21 spin-polarized electrons in a two-dimensional parabolic dot

N = 21 spin-polarized electrons have H = Σ½(pᵢ² + rᵢ²) + ΣV(rᵢⱼ) on ℝ², in oscillator units, with V = 2/r for each of 210 pair distances r. The ratio of the oscillator length to the effective Bohr radius is thus 2. E is the ground-state energy.

Bounds are rounded outwards (lower ones down, upper ones up), and the constants in the Onsager bound in the safe direction. Gaps come from the printed numbers.

Filling shells gives 1 × 1 + 2 × 2 + 3 × 3 + 4 × 4 + 5 × 5 + 6 × 6 = 91 for V = 0, of which 90 is internal. Keeping fractions x of the internal kinetic energy and y of the trap leaves 90√(xy).

Tangent: convexity in r² gives 1/r ≥ 3/(2 × 3.95) − r²/(2 × 3.95³). Over 210 pairs that uses 21 × 2/3.95³ = 0.68149 of the trap, so E ≥ 1 + 90√0.31851 + 630/3.95, at least 211.28.

Pairs: give them 0.1 of the kinetic energy and 0.71 of the trap, as 0.2p²/21 + 0.71r²/42 + 2/r each. Its levels are certified to be at least 0.7925 in odd states. So E ≥ 1 + 90√(0.9 × 0.29) + 210 × 0.7925 ≥ 213.40. Giving them everything, as Hall and Post do, yields 201.17.

Onsager: centre a countercharge 21 on the centre of mass, ρ = 0, with surface density ∝ √(5.2² − ρ²). In the plane its potential is at least 15.75π(1 − ρ²/54.08)/5.2, and its self-energy is 132.3π/5.2. Spreading each electron on a sphere of radius 5.2/√63 costs at most √63/5.2. As field energy is positive, ΣV + 0.703802 × ½Σρᵢ² ≥ 2 × (119.8940 − 32.0543) up to rounding, so E ≥ 1 + 90√0.296198 + 175.6794, at least 225.66.

From above, take the closed-shell determinant at internal frequency Ω. By relative quanta q, with 1/r in units of √(πΩ/2):
q | pairs | ⟨1/r⟩ | product
1 | 8337/128 | 1/2 | 32.566
3 | 2121/32 | 3/8 | 24.855
5 | 3003/64 | 5/16 | 14.663
7 | 777/32 | 35/128 | 6.639
9 | 945/128 | 63/256 | 1.817
The sum is 80.540, so the energy is 1 + 45(Ω + 1/Ω) + 201.884√Ω, and Ω = 0.49 gives E ≤ 256.21.

Relative to the shift 256.21 − 91, the gaps are 27% for the tangent, 26% for pairs and 18% for Onsager, so 225.66 ≤ E ≤ 256.21.

For other N:
N | free | tangent point | tangent bound | radius | Onsager | Ω | upper
10 | 30 | 3.2 | 61.28 | 4.3 | 59.78 | 0.55 | 71.43
20 | 85 | 3.9 | 195.09 | 5.15 | 207.21 | 0.49 | 236.04
22 | 98 | 4.05 | 228.47 | 5.25 | 245.22 | 0.48 | 277.76
42 | 258 | 4.9 | 665.58 | 6.35 | 760.41 | 0.43 | 833.37